A ladder of bounds on the lowest ¹A₁, ³B₂ and ³B₁ levels of two electrons on charges 3/2, 3/2, 3/2, 3/2 and 1/2 (trigonal bipyramid, R = 1.5 bohr)

Two electrons move in the continuum around fixed point charges: X(1) and X(2) are the poles of a trigonal bipyramid with every edge R, and X(3), X(4) and X(5) go round its equator, where R = 1.5. In atomic units Ĥ = h₁ + h₂ + 1/r₁₂, with h = −∇²/2 − (3/2)/r_X(1) − (3/2)/r_X(2) − (3/2)/r_X(3) − (3/2)/r_X(4) − (1/2)/r_X(5). Energies omit the Coulomb energy among the centres, 4·(3/4)/1.5 + 5·(9/4)/1.5 + (9/4)/2.449 ≈ 10.419. The point group is C2v, with X(1) at (0, 1.22, 0.13), X(3) at (0.75, 0, −0.30) and X(5) at (0, 0, 1.00) and the others placed by symmetry. In each of the sectors ¹A₁ (totally symmetric), ³B₂ (transforming like y) and ³B₁ (transforming like x), the levels are E₀ ≤ E₁ ≤ …, with each multiplet counted once. Enclose E₀.

Bounds are rounded outwards (lower ones and ρ down, upper ones up). Percentage gaps come from the printed numbers.

The simplest bound unites the centres. With the hydrogen-like g_A = −∇²/2 − 6.5/r_A, h = (3/13)g_X(1) + (3/13)g_X(2) + (3/13)g_X(3) + (3/13)g_X(4) + (1/13)g_X(5), so dropping the repulsion and filling each g's shells gives at least −42.25 for singlets (1s²) and −26.40625 for triplets (1s 2s). The states of h below −0.98 are counted by the eigenvalues above 1 of its Birman–Schwinger kernel. Expanding that in 1425 Sturmians, with a bound on the rest, shows that eigenvalue number 30 is at most 0.979, so there are only 29: 12×a₁ + 7×b₂ + 7×b₁ + 3×a₂. Gaussian orbitals |i⟩ approximate those, and 3×b₂ + 3×a₁ + a₂ + 2×b₁ more allow for correlation. Bounds on their residuals prove h ≥ Σ eᵢ|i⟩⟨i| − 0.98(1 − P), where P projects on all 38. These are the main ones used below, with their radius about the centre of charge, their mean inverse distance from each kind of centre (which shows where they sit) and their e:

orbital | √⟨r²⟩ | ⟨1/r_X(1)⟩ | ⟨1/r_X(3)⟩ | ⟨1/r_X(5)⟩ | e
1a₁ | 1.03 | 0.83 | 1.13 | 0.81 | −4.996
1b₂ | 1.40 | 1.12 | 0.71 | 0.67 | −3.876
1b₁ | 1.26 | 0.64 | 1.24 | 0.65 | −3.692
2a₁ | 1.46 | 0.81 | 0.84 | 0.81 | −3.246
3a₁ | 1.6 | 0.84 | 0.67 | 0.83 | −2.817
2b₂ | 2.0 | 0.59 | 0.55 | 0.54 | −2.095
2b₁ | 2.1 | 0.49 | 0.61 | 0.60 | −2.030
3b₂ | 2.8 | 0.50 | 0.43 | 0.42 | −1.818
3b₁ | 2.7 | 0.41 | 0.55 | 0.40 | −1.800

¹A₁ has 15·16/2 (a₁⊗a₁) + 10·11/2 (b₂⊗b₂) + 9·10/2 (b₁⊗b₁) + 4·5/2 (a₂⊗a₂) = 230 configurations. ³B₂ has 15·10 (a₁⊗b₂) + 9·4 (b₁⊗a₂) = 186 configurations. ³B₁ has 15·9 (a₁⊗b₁) + 10·4 (b₂⊗a₂) = 175 configurations. Without repulsion a configuration has its bare energy, the sum of its e. A state with an electron outside P is only known to lie above −4.996 − 0.98 = −5.976, a ceiling on every bound from these orbitals. Bazley's projection restores part of the repulsion: by Cauchy–Schwarz, 1/r₁₂ is at least the operator that is (Q r₁₂ Q)⁻¹ on a set Q of configurations and 0 elsewhere, so that replacement lowers every level.

Alone in Q, a configuration is lifted by 1/⟨r₁₂⟩, which is less than its true ⟨1/r₁₂⟩, while the others stay at their bare energies. The lowest few are:

sector | configuration | bare | ⟨r₁₂⟩ | bare + 1/⟨r₁₂⟩ | ⟨1/r₁₂⟩
¹A₁ | (1a₁)² | −4.996 − 4.996 = −9.992 | 1.331 | −9.24 | 0.965
¹A₁ | 1a₁ 2a₁ | −4.996 − 3.246 = −8.242 | 1.528 | −7.59 | 0.876
¹A₁ | 1a₁ 3a₁ | −4.996 − 2.817 = −7.813 | 1.731 | −7.24 | 0.774
¹A₁ | (1b₂)² | −3.876 − 3.876 = −7.752 | 1.771 | −7.19 | 0.826
³B₂ | 1a₁ 1b₂ | −4.996 − 3.876 = −8.872 | 1.871 | −8.34 | 0.606
³B₂ | 1b₂ 2a₁ | −3.876 − 3.246 = −7.122 | 2.070 | −6.64 | 0.562
³B₂ | 1a₁ 2b₂ | −4.996 − 2.095 = −7.091 | 2.153 | −6.63 | 0.539
³B₂ | 1a₁ 3b₂ | −4.996 − 1.818 = −6.814 | 2.794 | −6.46 | 0.424
³B₁ | 1a₁ 1b₁ | −4.996 − 3.692 = −8.688 | 1.736 | −8.11 | 0.653
³B₁ | 1a₁ 2b₁ | −4.996 − 2.030 = −7.026 | 2.212 | −6.57 | 0.529
³B₁ | 1b₁ 2a₁ | −3.692 − 3.246 = −6.938 | 1.861 | −6.40 | 0.613
³B₁ | 1a₁ 3b₁ | −4.996 − 1.800 = −6.796 | 2.663 | −6.42 | 0.446

With Q made of all configurations of the lowest orbitals (25 s in all), each sector's first two levels are bounded as follows:

orbitals | size of Q in ¹A₁ | E₀ ≥ | E₁ ≥ | size of Q in ³B₂ | E₀ ≥ | E₁ ≥ | size of Q in ³B₁ | E₀ ≥ | E₁ ≥
1 | 1 | −9.241 | −8.242 | 0 | −8.872 | −7.122 | 0 | −8.688 | −7.026
2 | 2 | −9.226 | −8.242 | 1 | −8.338 | −7.122 | 0 | −8.688 | −7.026
3 | 3 | −9.209 | −8.242 | 1 | −8.338 | −7.122 | 1 | −8.112 | −7.026
4 | 5 | −9.198 | −7.813 | 2 | −8.333 | −7.091 | 2 | −8.112 | −7.026
6 | 12 | −9.176 | −7.580 | 4 | −8.318 | −7.091 | 4 | −8.098 | −7.026
9 | 20 | −9.175 | −7.572 | 11 | −8.314 | −6.814 | 7 | −8.093 | −7.026
13 | 34 | −9.168 | −7.554 | 21 | −8.307 | −6.631 | 21 | −8.085 | −6.569
29 | 140 | −9.159 | −7.543 | 105 | −8.302 | −6.618 | 105 | −8.079 | −6.554
33 | 179 | −9.146 | −7.534 | 140 | −8.297 | −6.614 | 130 | −8.070 | −6.553
38 | 230 | −9.137 | −7.525 | 186 | −8.291 | −6.606 | 175 | −8.064 | −6.543

For a normalized ψ of K symmetrized correlated Gaussians, λ = ⟨Ĥ⟩ is an upper bound and r = (Ĥ − λ)ψ is the residual. If λ < ρ ≤ E₁, then (Ĥ − E₀)(Ĥ − ρ) ≥ 0, which gives Temple's E₀ ≥ λ − ‖r‖²/(ρ − λ). Even with half its kinetic energy, h is certified to stay above −6.2. So with T the electrons' kinetic energy and any s > 0, Ĥ + c ≥ (T + s)/2 for c = 12.4 + s/2. Dividing the product by Ĥ + c discounts the residual's short wavelengths, and gives the weighted bound E₀ ≥ λ − μ(ρ + c)/(ρ − λ) for a certified μ ≥ 2⟨r|(T + s)⁻¹|r⟩. Both norms are rounded up far enough to cover the rounding of λ.

¹A₁ has ρ = −7.525, s = 2 and c = 13.4:

K | λ | ‖r‖² | μ | Temple's bound | weighted bound | seconds
4 | −9.060 | 2.73 | 0.0859 | −10.84 | −9.389 | 0.2
8 | −9.084 | 1.86 | 0.0329 | −10.28 | −9.208 | 0.5
16 | −9.0962 | 1.08 | 0.00784 | −9.784 | −9.1256 | 1.3
32 | −9.09894 | 0.608 | 0.00163 | −9.486 | −9.10503 | 3.2
64 | −9.099491 | 0.239 | 0.000250 | −9.252 | −9.100424 | 9.4
128 | −9.099570 | 0.110 | 3.18×10⁻⁵ | −9.1695 | −9.099689 | 31
256 | −9.0995799 | 0.0431 | 4.46×10⁻⁶ | −9.1270 | −9.0995966 | 120

In the last row ρ − λ = 1.5745799, so the weighted bound subtracts 4.46×10⁻⁶·5.875/1.5745799 ≤ 0.0000167.

³B₂ has ρ = −6.606, s = 2 and c = 13.4:

K | λ | ‖r‖² | μ | Temple's bound | weighted bound | seconds
4 | −8.241 | 2.77 | 0.0723 | −9.94 | −8.542 | 0.2
8 | −8.264 | 1.64 | 0.0262 | −9.254 | −8.372 | 0.3
16 | −8.2736 | 1.05 | 0.00614 | −8.904 | −8.2987 | 0.7
32 | −8.27575 | 0.517 | 0.00105 | −8.586 | −8.28003 | 2.1
64 | −8.276104 | 0.240 | 0.000165 | −8.420 | −8.276776 | 7.4
128 | −8.2761554 | 0.0973 | 2.12×10⁻⁵ | −8.3345 | −8.2762417 | 28
256 | −8.2761618 | 0.0456 | 3.29×10⁻⁶ | −8.3035 | −8.2761752 | 120

In the last row ρ − λ = 1.6701618, so the weighted bound subtracts 3.29×10⁻⁶·6.794/1.6701618 ≤ 0.0000134.

³B₁ has ρ = −6.543, s = 2 and c = 13.4:

K | λ | ‖r‖² | μ | Temple's bound | weighted bound | seconds
4 | −8.014 | 2.71 | 0.0666 | −9.86 | −8.325 | 0.1
8 | −8.035 | 1.94 | 0.0284 | −9.34 | −8.166 | 0.3
16 | −8.0453 | 1.19 | 0.00661 | −8.838 | −8.0755 | 0.9
32 | −8.04763 | 0.481 | 0.00121 | −8.368 | −8.05315 | 3.2
64 | −8.048054 | 0.241 | 0.000195 | −8.209 | −8.048943 | 11
128 | −8.048115 | 0.113 | 3.22×10⁻⁵ | −8.1232 | −8.048262 | 34
256 | −8.0481255 | 0.0379 | 5.30×10⁻⁶ | −8.0734 | −8.0481497 | 130

In the last row ρ − λ = 1.5051255, so the weighted bound subtracts 5.30×10⁻⁶·6.857/1.5051255 ≤ 0.0000242.

Here are the lower bounds together. In brackets is each one's gap to the best upper bound, relative to the ionization energy (the ion's ground energy, from a separate trial function, less this level's upper bound: −4.993 + 9.099 = 4.106 for ¹A₁, −4.993 + 8.276 = 3.283 for ³B₂, −4.993 + 8.048 = 3.055 for ³B₁).

method | ¹A₁ | ³B₂ | ³B₁
united centres | −42.25 (807%) | −26.407 (552%) | −26.407 (601%)
bare | −9.992 (22%) | −8.872 (18%) | −8.688 (21%)
Bazley, one configuration | −9.241 (3.4%) | −8.338 (1.9%) | −8.112 (2.1%)
Bazley, 38 orbitals | −9.137 (0.91%) | −8.291 (0.45%) | −8.064 (0.52%)
Temple | −9.1270 (0.67%) | −8.3035 (0.83%) | −8.0734 (0.83%)
weighted | −9.0995966 (0.00041%) | −8.2761752 (0.00041%) | −8.0481497 (0.00079%)
E₀ ∈ | [−9.0995966, −9.0995799] | [−8.2761752, −8.2761618] | [−8.0481497, −8.0481255]

³B₂ − ¹A₁ is in [0.8234047, 0.8234348], and the first row whose bound on ³B₂ proves that order is "bare". ³B₁ − ¹A₁ is in [1.0514302, 1.0514711], and the first row whose bound on ³B₁ proves that order is "bare". Adding at least 10.418 for the centres puts ¹A₁ above 1.318, at least 3.568 above separated centres with one 1s electron on a charge 3/2 and one 1s electron on another charge 3/2 (−9/8 − 9/8 = −2.25). Adding at least 10.418 for the centres puts ³B₂ above 2.141, at least 4.391 above separated centres with one 1s electron on a charge 3/2 and one 1s electron on another charge 3/2. The lowest triplet is ³B₂, as the same methods give ³B₁ ≥ −8.0481497, ³A₁ ≥ −7.641 and ³A₂ ≥ −6.966. The last trial functions have these means, which are not bounds (Σ runs over the electrons, and equivalent centres are averaged):

state | kinetic energy | r₁₂ | 1/r₁₂ | Σ1/r_X(1) | Σ1/r_X(3) | Σ1/r_X(5)
¹A₁ | 2.436 | 1.51 | 0.817 | 1.681 | 2.171 | 1.593
³B₂ | 3.108 | 1.98 | 0.570 | 1.960 | 1.781 | 1.458
³B₁ | 3.366 | 1.83 | 0.617 | 1.455 | 2.316 | 1.440